Moment hierarchy for the spin-1 Heisenberg model on the J₁–J₂ honeycomb lattice, J = (1, 0.5)

Spins 1 sit on the infinite J₁–J₂ honeycomb lattice. Its 2D cell has two sites (A1, A2), and A2(−1,0) is A2 shifted by (−1,0) cells. Each cell's nine bonds form two symmetry classes:
class 1, J₁ = 1: A1–A2, A1–A2(−1,0), A1–A2(0,−1) (first neighbours, making a connected net)
class 2, J₂ = 0.5: A1–A1(1,0), A1–A1(0,1), A1–A1(1,−1), A2–A2(1,0), A2–A2(0,1), A2–A2(1,−1) (second neighbours, making separate nets)
H = Σ J Sᵢ·Sⱼ counts each bond once, with ħ = 1. Bound the ground-state energy per site, e.

Bounds and proved ranges are rounded outwards (lower ends down, upper ends up), and a tiny safety margin can shift even round values. Gaps and percentages come from the printed numbers.

Let c₁, c₂ be the means of ⟨S·S⟩ over each class. Then e = 1.5 c₁ + 1.5 c₂. Adding angular momenta shows 3c₁ + 3c₂ ≥ −4 on a tetrahedron (A1, A2, A1(1,0), A1(0,1)). Multiplying by 0.5 gives e ≥ −2.0000.

Any state bounds e from above. These repeat a unit along the given cell vectors, perhaps with commuting or disjoint gates on top, so that interval arithmetic can evaluate them on the infinite lattice.
optimized unit | repeated by | e ≤
four unentangled spins | (1,0) (1,−2) | −1 + 10⁻⁶
four spins with 18 commuting gates exp(−iθSᶻSᶻ), one a bond, in local axes | (1,0) (1,−2) | −1.2587
two 10-site clusters | (5,−5) (1,1) | −1.2508
two 10-site clusters joined by five 3-site gates | (3,2) (2,−2) | −1.3129

The matrix ⟨P†Q⟩ over any list of operators is positive semidefinite in every state. A ground state averaged over symmetries keeps its energy, so entries can be equated under translations and 12 point operations, and many vanish or coincide by spin symmetries and time reversal. Optimizing over the remaining entries, or moments, is a semidefinite program, whose dual certificate is verified in interval arithmetic. The list is centred on A1, with 1 included, and reach is the sum of an operator's sites' distances from the centre, in bonds. For example, with A1, A2, A1(1,0) as sites 0 to 2, the matrix's real part, summed over components, includes
P \ Q | S₀ | S₁ | S₂ | iS₀×S₁ | iS₀×S₂
S₀ | 2 | c₁ | c₂ | −c₁ | −c₂
S₁ | c₁ | 2 | c₁ | c₁ | 0
S₂ | c₂ | c₁ | 2 | 0 | c₂
iS₀×S₁ | −c₁ | c₁ | 0 | 4 − c₁ − ⟨(S₀·S₁)²⟩ | 2c₁ − Re⟨(S₀·S₁)(S₀·S₂)⟩
iS₀×S₂ | −c₂ | 0 | c₂ | 2c₁ − Re⟨(S₀·S₁)(S₀·S₂)⟩ | 4 − c₂ − ⟨(S₀·S₂)²⟩

rung | operators added (how many) | moments | e ≥ | relative gap to −1.3129 | uncertified c₁, c₂ | seconds
1 | Sᵢ to reach 1 (10) | 6 | −2.0001 | 52% | −0.67, −0.67 | <0.1
2 | Sᵢ to reach 3 (64) | 36 | −2.0001 | 52% | −0.67, −0.67 | <0.1
3 | Sᵢ·Sⱼ on bonds to reach 3 (66) | 139 | −2.0001 | 52% | −0.67, −0.67 | <0.1
4 | Sᵢ×Sⱼ on bonds to reach 3 (66) | 311 | −1.5080 | 15% | −0.66, −0.35 | 0.2
5 | rank-2 SᵢSⱼ on bonds to reach 3 (66) | 311 | −1.5079 | 15% | −0.66, −0.35 | 0.3
6 | products of spins two steps apart to reach 2 (126) | 833 | −1.4731 | 12% | −0.67, −0.31 | 0.8
7 | three-spin products to reach 2 (144) | 1370 | −1.4620 | 11% | −0.63, −0.35 | 2
8 | Sᵢ to reach 4 (109); Sᵢ·Sⱼ on bonds to reach 7 (342); Sᵢ×Sⱼ on bonds to reach 5 (177); rank-2 SᵢSⱼ on bonds to reach 7 (342); products of spins two steps apart to reach 3 (342) | 6478 | −1.4442 | 10% | −0.61, −0.35 | 110
Rank 2 is the symmetric traceless part of the tensor product, and pairs two steps apart get all three products. Three-spin products live on connected triples, as Sᵢ(Sⱼ·Sₖ) and Sᵢ·(Sⱼ×Sₖ).

Starting from rung 7's −1.4620, each group of operators is either dropped or extended by one shell, and the extensions' gains were used to choose rung 8:
operators | e ≥ if dropped | next reach (how many) | moments | e ≥ if extended
Sᵢ | −1.5215 | 4 (109) | 1997 | −1.4580
Sᵢ·Sⱼ on bonds | −1.4794 | 4 (102) | 1522 | −1.4616
Sᵢ×Sⱼ on bonds | −1.5263 | 4 (102) | 1669 | −1.4591
rank-2 SᵢSⱼ on bonds | −1.4620 | 4 (102) | 1821 | −1.4620
products of spins two steps apart | −1.4828 | 3 (342) | 2344 | −1.4576
three-spin products | −1.4731 | not run | – | –
Dropping Sᵢ×Sⱼ on bonds costs most, 0.0643 or 43% of that rung's gap. Of the extensions that were run, that of products of spins two steps apart gains most, 0.0044 or 3.0% of that rung's gap.

Rung 8 raises the −2.0000 worked out above to −1.4442, with a separate certificate that isn't printed. So −1.4442 ≤ e ≤ −1.3129, which is 0.3129 to 0.4442 below the unentangled state's −1. Minimizing and maximizing a mean under rung 7 and e ≤ −1.3129 bounds it too.
symmetry-averaged mean | rung 8, uncertified | best trial state | proved range
c₁ | −0.613 | −0.591 | −0.951 to −0.288
c₂ | −0.349 | −0.285 | −0.587 to 0.075
S·S on A1–A2(1,−1) (2 steps) | 0.490 | not run | 0.039 to 0.957
S·S on A1–A2(1,0) (2 steps) | 0.220 | not run | −0.355 to 0.501
S·S on A1–A2(2,−1) (3 steps) | −0.261 | not run | −0.671 to 0.455
S·S on A1–A2(1,1) (3 steps) | −0.429 | not run | ≥ −1.381
S·S on A1–A2(−2,−2) (4 steps) | −0.143 | not run | not run

At other values of the spin S, rung 7 and a state with commuting gates, its repeating unit and angles chosen afresh for each row, give these bounds, beside the rung's uncertified means, all divided by S²:
S | e/S² ≥ | e/S² ≤ | relative gap | c₁ | c₂ | S·S on A1–A2(1,−1)
1/2 | −1.9153 | −1.5658 | 22% | −0.89 | −0.39 | 0.50
3/2 | −1.3067 | −1.1679 | 12% | −0.53 | −0.34 | 0.51
2 | −1.2293 | −1.1243 | 9.3% | −0.48 | −0.34 | 0.50
5/2 | −1.1831 | −1.0987 | 7.7% | −0.45 | −0.34 | 0.50
3 | −1.1523 | −1.0818 | 6.5% | −0.43 | −0.34 | 0.49